A lower bound worked in full for CS₂⁻, (5e, 4o)

The model geometry is C2v, with these bond lengths in Å: each C–S 1.64. Angle: S1–C–S2 143°. H is the Coulomb Hamiltonian of 5 electrons in the 4 natural orbitals of a ²A₁ CASSCF/def2-SVP solution, with 17 inner orbitals (8 a₁, 1 a₂, 1 b₁, 7 b₂) kept full.

Orbitals (C2v labels; main atomic weights):
1 (a₂): nonbonding π; S 3p 99%
2 (b₁): π(C–S); S 3p 61%, C 2p 39%
3 (a₁): in-plane π*(C–S); C 2p 61%, S 3p 25%
4 (b₁): π*(C–S); C 2p 58%, S 3p 39%

With E_pq = Σ_σ a†_pσ a_qσ, and leaving out the constant energy of the nuclei and inner orbitals, H = Σ h_pq E_pq + ½ Σ (pq|rs)(E_pq E_rs − δ_qr E_ps). The integrals below, rounded to whole millihartrees (mEh), define this finite model, whose lower bounds say nothing about the continuum. Those not related to them by permutation symmetry are zero.
h₁₁ = −1206, h₂₂ = −1424, h₃₃ = −1304, h₄₄ = −1176, h₂₄ = −147
(11|11) = 315, (22|22) = 344, (33|33) = 454, (44|44) = 376, (11|22) = 303, (11|33) = 269, (11|44) = 299, (22|33) = 335, (22|44) = 350, (33|44) = 364
(12|12) = 99, (13|13) = 4, (14|14) = 69, (23|23) = 11, (24|24) = 82, (34|34) = 20
(11|24) = −20, (12|14) = −76, (22|24) = 45, (23|34) = 10, (24|33) = 82, (24|44) = 61

Enclose its lowest doublet energy E by a trial state and a certificate short enough to check.

Energy bounds are rounded outwards (lower ones down, upper ones up), and floors on eigenvalues and the certificate's constant are rounded down. Gaps come from the printed energies.

The determinant Φ with occupations |2210⟩ has E₀ = 2h₁₁ + 2h₂₂ + h₃₃ + (11|11) + (22|22) + 4(11|22) + 2(11|33) + 2(22|33) − 2(12|12) − (13|13) − (23|23) = −3698. These orthogonal functions have its spin:
E₄₂²Φ/2, with coupling to Φ (24|24) = 82, lies −2h₂₂ + 2h₄₄ − (22|22) + (44|44) − 4(11|22) + 4(11|44) − 2(22|33) + 2(33|44) + 2(12|12) − 2(14|14) + (23|23) − (34|34) = 621 above it
E₄₁²Φ/2, with coupling to Φ (14|14) = 69, lies −2h₁₁ + 2h₄₄ − (11|11) + (44|44) − 4(11|22) − 2(11|33) + 4(22|44) + 2(33|44) + 2(12|12) + (13|13) − 2(24|24) − (34|34) = 517 above it
E₃₂E₄₃Φ, with squared norm 2 and coupling to Φ −h₂₄ − 2(11|24) + (12|14) − (22|24) + 2(23|34) − (24|33) = 4
On Φ and these, H − E₀ has the lower triangle [0; 82, 621; 69, 99, 517; 4, −42, −76, 552]. The coefficients 1, −0.11, −0.11, −0.03 give E ≤ −3698 − 17.5764/1.026 ≤ −3715.13. Full CI, which is numerically exact, gives E ≤ −3715.334, so the correlation energy E₀ − E is 17.334 mEh.

On 5 electrons, H is a sum over pairs of K = (h + h′)/4 + v, where h and h′ act on the pair's two electrons and v is their repulsion. A doublet has on average 4 singlet and 6 triplet pairs. Each costs at least K's lowest eigenvalue for its spin (the D condition). The normalized pair 11 has 2×(−1206)/4 + 315 = −288.0, and 12 has (−1206 − 1424)/4 + 303 ± 99. Here are K's blocks, as rounded lower triangles, each with a floor on its eigenvalues that was proved by exact elimination.
Singlet 11, 22, 24, 33, 44: [−288.0; 99.0, −368.0; −107.5, 11.7, −218.0; 4.0, 11.0, 14.1, −198.0; 69.0, 82.0, 34.3, 20.0, −212.0] ≥ −458.1
Singlet 12, 14: [−255.5; −132.8, −227.5] ≥ −375.1
Singlet 13: −354.5
Singlet 23, 34: [−336.0; 55.3, −236.0] ≥ −360.6
Triplet 12, 14: [−453.5; 19.3, −365.5] ≥ −457.6
Triplet 13: −362.5
Triplet 23, 34: [−358.0; −35.3, −276.0] ≥ −371.2
Triplet 24: −382.0
So E ≥ −4×458.1 − 6×457.6 = −4578.0, a gap of 4977% of the correlation energy.

Holes give the Q condition. The full shell has the Fock elements F₁₁ = −1206 + 315 + 2×303 − 99 + 2×269 − 4 + 2×299 − 69 = 679, F₂₂ = −1424 + 344 + 2×303 − 99 + 2×335 − 11 + 2×350 − 82 = 704, F₃₃ = −1304 + 454 + 2×269 − 4 + 2×335 − 11 + 2×364 − 20 = 1051, F₄₄ = −1176 + 376 + 2×299 − 69 + 2×350 − 82 + 2×364 − 20 = 1055 and F₂₄ = 149, and the energy tr(h + F) = −1621. Its 3 holes have −F for h and the same repulsion, and form 1.5 singlet and 1.5 triplet pairs.
Singlet 11, 22, 24, 33, 44: [−364.0; 99.0, −360.0; −107.5, −41.7, −447.5; 4.0, 11.0, 14.1, −597.0; 69.0, 82.0, −19.1, 20.0, −679.0] ≥ −707.7
Singlet 12, 14: [−289.5; −170.5, −499.0] ≥ −594.4
Singlet 13: −592.0
Singlet 23, 34: [−531.5; 17.5, −669.0] ≥ −671.2
Triplet 12, 14: [−487.5; −18.5, −637.0] ≥ −639.3
Triplet 13: −600.0
Triplet 23, 34: [−553.5; 2.5, −709.0] ≥ −709.1
Triplet 24: −611.5
So E ≥ −1621 − 1.5×707.7 − 1.5×709.1 = −3746.2, a gap of 178%.

Subtracting squares first does better. Let γ_pq = ⟨E_pq⟩ and Γ_pq,rs = Σ_στ ⟨a†_pσ a†_qτ a_sτ a_rσ⟩ = Γ_qp,sr = Γ_rs,pq in a real state, so that ⟨H⟩ = Σ h_pq γ_pq + ½ Σ (pr|qs) Γ_pq,rs. ‖B‖² is ⟨B†B⟩ summed over any spin components, P†_pq = a†_p↑a†_q↓ + a†_q↑a†_p↓ (one term if p = q), T†_pq creates a normalized triplet pair, and σ_pq = a†_p σ a_q with Pauli's matrices.
s₁ = ‖P†₁₂ − 0.83P†₁₄‖² = 3.3778 − 1.6889γ₁₁ − γ₂₂ − 0.6889γ₄₄ + 1.66γ₂₄ + Γ₁₂,₁₂ + Γ₁₂,₂₁ + 0.6889Γ₁₄,₁₄ + 0.6889Γ₁₄,₄₁ − 1.66Γ₁₂,₁₄ − 1.66Γ₁₂,₄₁
s₂ = ‖P†₁₁ − 0.47P†₂₄ + 0.44P†₂₂ + 0.16P†₄₄‖² = 1.661 − γ₁₁ − 0.4145γ₂₂ − 0.2465γ₄₄ + 0.564γ₂₄ + 0.5Γ₁₁,₁₁ + 0.0968Γ₂₂,₂₂ + 0.2209Γ₂₄,₂₄ + 0.2209Γ₂₄,₄₂ + 0.0128Γ₄₄,₄₄ + 0.44Γ₁₁,₂₂ − 0.94Γ₁₁,₂₄ + 0.16Γ₁₁,₄₄ − 0.4136Γ₂₂,₂₄ + 0.0704Γ₂₂,₄₄ − 0.1504Γ₂₄,₄₄
s₃ = ‖P†₂₄ + 0.37P†₁₁ + 0.19P†₂₂ + 0.09P†₄₄‖² = 2.1811 − 0.1369γ₁₁ − 1.0361γ₂₂ − 1.0081γ₄₄ − 0.56γ₂₄ + 0.06845Γ₁₁,₁₁ + 0.01805Γ₂₂,₂₂ + Γ₂₄,₂₄ + Γ₂₄,₄₂ + 0.00405Γ₄₄,₄₄ + 0.0703Γ₁₁,₂₂ + 0.74Γ₁₁,₂₄ + 0.0333Γ₁₁,₄₄ + 0.38Γ₂₂,₂₄ + 0.0171Γ₂₂,₄₄ + 0.18Γ₂₄,₄₄
s₄ = ‖T†₂₄‖² = 3 − 1.5γ₂₂ − 1.5γ₄₄ + 0.5Γ₂₄,₂₄ − 0.5Γ₂₄,₄₂
s₅ = ‖T†₁₄ − 0.8T†₁₂‖² = 4.92 − 2.46γ₁₁ − 0.96γ₂₂ − 1.5γ₄₄ + 2.4γ₂₄ + 0.32Γ₁₂,₁₂ − 0.32Γ₁₂,₂₁ + 0.5Γ₁₄,₁₄ − 0.5Γ₁₄,₄₁ − 0.8Γ₁₂,₁₄ + 0.8Γ₁₂,₄₁
s₆ = ‖P†₂₂ − 0.46P†₁₁ + 0.06P†₄₄ − 0.02P†₂₄‖² = 1.216 − 0.2116γ₁₁ − 1.0004γ₂₂ − 0.004γ₄₄ + 0.0424γ₂₄ + 0.1058Γ₁₁,₁₁ + 0.5Γ₂₂,₂₂ + 0.0004Γ₂₄,₂₄ + 0.0004Γ₂₄,₄₂ + 0.0018Γ₄₄,₄₄ − 0.46Γ₁₁,₂₂ + 0.0184Γ₁₁,₂₄ − 0.0276Γ₁₁,₄₄ − 0.04Γ₂₂,₂₄ + 0.06Γ₂₂,₄₄ − 0.0024Γ₂₄,₄₄
s₇ = ‖σ₁₁ + 0.09σ₄₄‖² = 3γ₁₁ + 0.0243γ₄₄ − 3Γ₁₁,₁₁ − 0.18Γ₁₄,₁₄ − 0.36Γ₁₄,₄₁ − 0.0243Γ₄₄,₄₄
s₈ = ‖σ₂₄ − 0.11σ₄₂ − 0.08σ₃₃‖² = 0.0363γ₂₂ + 0.0192γ₃₃ + 3γ₄₄ − 2.0242Γ₂₄,₂₄ − 1.0121Γ₂₄,₄₂ − 0.0192Γ₃₃,₃₃ + 0.66Γ₂₂,₄₄ + 0.2848Γ₂₃,₃₄ + 0.1424Γ₂₃,₄₃
s₉ = ‖P†₂₃ + 0.16P†₃₄‖² = 2.0512 − γ₂₂ − 1.0256γ₃₃ − 0.0256γ₄₄ − 0.32γ₂₄ + Γ₂₃,₂₃ + Γ₂₃,₃₂ + 0.0256Γ₃₄,₃₄ + 0.0256Γ₃₄,₄₃ + 0.32Γ₂₃,₃₄ + 0.32Γ₂₃,₄₃
s₁₀ = ‖σ₄₄ − 0.09σ₁₁‖² = 0.0243γ₁₁ + 3γ₄₄ − 0.0243Γ₁₁,₁₁ + 0.18Γ₁₄,₁₄ + 0.36Γ₁₄,₄₁ − 3Γ₄₄,₄₄

In ⟨H⟩ − 103.5s₁ − 237s₂ − 95s₃ − 46.9s₄ − 25s₅ − 35s₆ − 13.5s₇ − 46s₈ − 7s₉ − 24.4s₁₀, these coefficients change:
constant: −3.3778×103.5 − 1.661×237 − 2.1811×95 − 3×46.9 − 4.92×25 − 1.216×35 − 2.0512×7 ≥ −1271.09
γ₁₁: −1206 + 1.6889×103.5 + 237 + 0.1369×95 + 2.46×25 + 0.2116×35 − 3×13.5 − 0.0243×24.4 ≈ −753.38
γ₂₂: −1424 + 103.5 + 0.4145×237 + 1.0361×95 + 1.5×46.9 + 0.96×25 + 1.0004×35 − 0.0363×46 + 7 ≈ −989.14
γ₃₃: −1304 − 0.0192×46 + 1.0256×7 ≈ −1297.7
γ₄₄: −1176 + 0.6889×103.5 + 0.2465×237 + 1.0081×95 + 1.5×46.9 + 1.5×25 + 0.004×35 − 0.0243×13.5 − 3×46 + 0.0256×7 − 3×24.4 ≈ −1053.87
γ₂₄: −294 − 1.66×103.5 − 0.564×237 + 0.56×95 − 2.4×25 − 0.0424×35 + 0.32×7 ≈ −605.52
Γ₁₁,₁₁: 157.5 − 0.5×237 − 0.06845×95 − 0.1058×35 + 3×13.5 + 0.0243×24.4 ≈ 69.89
Γ₁₂,₁₂: 303 − 103.5 − 0.32×25 = 191.5
Γ₁₂,₂₁: 99 − 103.5 + 0.32×25 = 3.5
Γ₁₄,₁₄: 299 − 0.6889×103.5 − 0.5×25 + 0.18×13.5 − 0.18×24.4 ≈ 213.24
Γ₁₄,₄₁: 69 − 0.6889×103.5 + 0.5×25 + 0.36×13.5 − 0.36×24.4 ≈ 6.27
Γ₂₂,₂₂: 172 − 0.0968×237 − 0.01805×95 − 0.5×35 ≈ 129.84
Γ₂₃,₂₃: 335 − 7 = 328
Γ₂₃,₃₂: 11 − 7 = 4
Γ₂₄,₂₄: 350 − 0.2209×237 − 95 − 0.5×46.9 − 0.0004×35 + 2.0242×46 ≈ 272.3
Γ₂₄,₄₂: 82 − 0.2209×237 − 95 + 0.5×46.9 − 0.0004×35 + 1.0121×46 ≈ 4.64
Γ₃₃,₃₃: 227 + 0.0192×46 ≈ 227.88
Γ₃₄,₃₄: 364 − 0.0256×7 ≈ 363.82
Γ₃₄,₄₃: 20 − 0.0256×7 ≈ 19.82
Γ₄₄,₄₄: 188 − 0.0128×237 − 0.00405×95 − 0.0018×35 + 0.0243×13.5 + 3×24.4 ≈ 258.05
Γ₁₁,₂₂: 99 − 0.44×237 − 0.0703×95 + 0.46×35 ≈ 4.14
Γ₁₁,₂₄: −152 + 0.94×237 − 0.74×95 − 0.0184×35 ≈ −0.16
Γ₁₁,₄₄: 69 − 0.16×237 − 0.0333×95 + 0.0276×35 ≈ 28.88
Γ₁₂,₁₄: −40 + 1.66×103.5 + 0.8×25 = 151.81
Γ₁₂,₄₁: −152 + 1.66×103.5 − 0.8×25 = −0.19
Γ₂₂,₂₄: 90 + 0.4136×237 − 0.38×95 + 0.04×35 ≈ 153.32
Γ₂₂,₄₄: 82 − 0.0704×237 − 0.0171×95 − 0.06×35 − 0.66×46 ≈ 31.23
Γ₂₃,₃₄: 20 − 0.2848×46 − 0.32×7 ≈ 4.66
Γ₂₃,₄₃: 164 − 0.1424×46 − 0.32×7 ≈ 155.21
Γ₂₄,₄₄: 122 + 0.1504×237 − 0.18×95 + 0.0024×35 ≈ 140.63
Sharing each, unrounded, among its equal moments gives new integrals, and a new K.
Singlet 11, 22, 24, 33, 44: [−236.92; 4.14, −234.88; −0.12, 1.37, −233.82; 4.00, 11.00, 14.14, −193.09; 28.88, 31.23, −7.60, 20.00, −10.84] ≥ −240.67
Singlet 12, 14: [−240.63; 0.12, −232.30] ≥ −240.64
Singlet 13: at least −239.78
Singlet 23, 34: [−239.71; 4.24, −204.25] ≥ −240.22
Triplet 12, 14: [−247.63; 0.31, −244.85] ≥ −247.67
Triplet 13: at least −247.78
Triplet 23, 34: [−247.71; 0.42, −243.89] ≥ −247.76
Triplet 24: at least −243.10
So E ≥ −1271.09 − 4×240.67 − 6×247.78 = −3720.45, a gap of 30%, and with the short trial state −3720.45 ≤ E ≤ −3715.13.

What each square buys, with the weights optimized afresh each time:
square | E ≥ with those up to it | E ≥ with all but it
s₁ | −4211 | −4036
s₂ | −3932 | −4083
s₃ | −3861.8 | −3801.2
s₄ | −3837.1 | −3771.6
s₅ | −3805.0 | −3761.1
s₆ | −3796.3 | −3765.9
s₇ | −3777.4 | −3792.7
s₈ | −3732.2 | −3771.1
s₉ | −3727.2 | −3727.2
s₁₀ | −3719.3 | −3727.2

A semidefinite program over all squares of aa, a†a† and a†a (DQG) certifies −3715.947 (a gap of 3.5%, in 0.03 s). Adding T1 and T2′, the sums of two squares of cubic operators whose three-electron terms cancel, gives −3715.335 (exact but for rounding).